Frustrating spins 1 on a butterfly with four outer sites

All 8 sites have spin s = 1. H = Σ J Sᵢ·Sⱼ over 13 bonds:
J = 2 on 1–5, 1–6, 2–7, 2–8
J = 1 on 1–4, 2–4, 3–5, 3–7
J = x on 1–2, 1–3, 2–3, 4–6, 4–8
As x rises from 0, bound the first point x* at which the ground state's total spin changes.

Bounds are rounded outwards (lower ones down, upper ones up), and the intercepts and slopes of the states' lines are rounded up. Percentages come from the printed bounds.

Write H = A + xB. For x ≤ 0, Lieb–Mattis applies to the sublattices {1,2,3} and {4…8}, of spins 3×1 = 3 and 5×1 = 5, so S = 2. Let E be the lowest energy with S = 2, and F that of the other 8 sectors. Certified diagonalization (<0.1 s) gives, at x = 0:
S | multiplets | energy ≥ | slope ⟨B⟩ ≤
0 | 91 | −13.809 | 0.944
1 | 232 | −15.109 | 2.542
2 | 280 | −16.081 | 4.097
3 | 238 | −14.536 | 3.203
4 | 154 | −12.123 | 2.016
5 | 76 | −7.342 | 3.267
The 3 sectors left out have energy ≥ −2.074.

Split B into solvable pieces, with S(…) summing spins:
  0.5 S(1,2,3)² ≥ 0
  S₄·S(6,8) ≥ −1×(2 + 1) = −3
Subtract the squares' s(s+1) terms, 1.5×2 = 3. So B ≥ −3 − 3 = −6. By Weyl, F ≥ −15.109 − 6x while E's state at x = 0 gives E ≤ −16.08 + 4.097x, so x* ≥ 0.971/10.097 ≥ 0.0961.

E and F are concave, so they lie above their chords and below their states' lines ⟨A⟩ + x⟨B⟩. The spin holds while one of E's lines is under F's chords, and has changed once one of F's lines is under E's chords. A coarse scan first finds the spin changed at x = 1, so start there.
x = 1: E ≥ −13.638 with line −12.157 − 1.48x, and F ≥ −14.992 (S = 0) with line −12.385 − 2.606x.
  −16.08 + 4.097x minus F's chord is −0.971 at 0 and 3.009 at 1, so x* ≥ 1×0.971/3.98 ≥ 0.24.
  −12.385 − 2.606x minus E's chord is 3.696 at 0 and −1.353 at 1, so x* ≤ 1×3.696/5.049 ≤ 0.74.
x = 0.5: E ≥ −14.223 with line −15.813 + 3.183x, and F ≥ −14.148 (S = 1) with line −14.716 + 1.138x.
  [0, 0.5] is safe: at worst, at 0.5, −14.221 < −14.148.
  −15.813 + 3.183x minus F's chord is −0.0735 at 0.5 and 2.362 at 1, so x* ≥ 0.5 + 0.5×0.0735/2.4355 ≥ 0.51.
  −12.385 − 2.606x minus E's chord is 0.535 at 0.5 and −1.353 at 1, so x* ≤ 0.5 + 0.5×0.535/1.888 ≤ 0.65.
x = 0.7: E ≥ −13.659 with line −15.315 + 2.368x, and F ≥ −14.308 (S = 0) with line −12.945 − 1.945x.
  −15.813 + 3.183x minus F's chord is −0.0735 at 0.5 and 0.7231 at 0.7, so x* ≥ 0.5 + 0.2×0.0735/0.7966 ≥ 0.518.
  −14.716 + 1.138x minus E's chord is 0.076 at 0.5 and −0.2604 at 0.7, so x* ≤ 0.5 + 0.2×0.076/0.3364 ≤ 0.546.
x = 0.53: E ≥ −14.1281 with line −15.7651 + 3.0888x, and F ≥ −14.1156 (S = 1) with line −14.6567 + 1.0211x.
  [0.5, 0.53] is safe: at worst, at 0.53, −14.128 < −14.116.
  −15.7651 + 3.0888x minus F's chord is −0.012436 at 0.53 and 0.70506 at 0.7, so x* ≥ 0.53 + 0.17×0.012436/0.717496 ≥ 0.5329.
  −14.6567 + 1.0211x minus E's chord is 0.012583 at 0.53 and −0.28293 at 0.7, so x* ≤ 0.53 + 0.17×0.012583/0.295513 ≤ 0.5373.
x = 0.54: E ≥ −14.0974 with line −15.7475 + 3.056x, and F ≥ −14.1056 (S = 1) with line −14.6356 + 0.9817x.
  −15.7651 + 3.0888x minus F's chord is −0.012436 at 0.53 and 0.008452 at 0.54, so x* ≥ 0.53 + 0.01×0.012436/0.020888 ≥ 0.5359.
  −14.6356 + 0.9817x minus E's chord is 0.012801 at 0.53 and −0.008082 at 0.54, so x* ≤ 0.53 + 0.01×0.012801/0.020883 ≤ 0.5362.

So 0.5359 ≤ x* ≤ 0.5362. The width is 0.056% of the lower end, and Weyl's bound reached 18% of that end. To first order in x, S = 1 would cross at (−15.109 + 16.081)/(4.097 − 2.542) ≈ 0.625. Classical spins start to cant near 0.393. Further diagonalization finds a ground state with S = 1 at x = 0.538; S = 0 at x = 1, 1.5 and 2; S = 1 at x = 3, 5 and 10.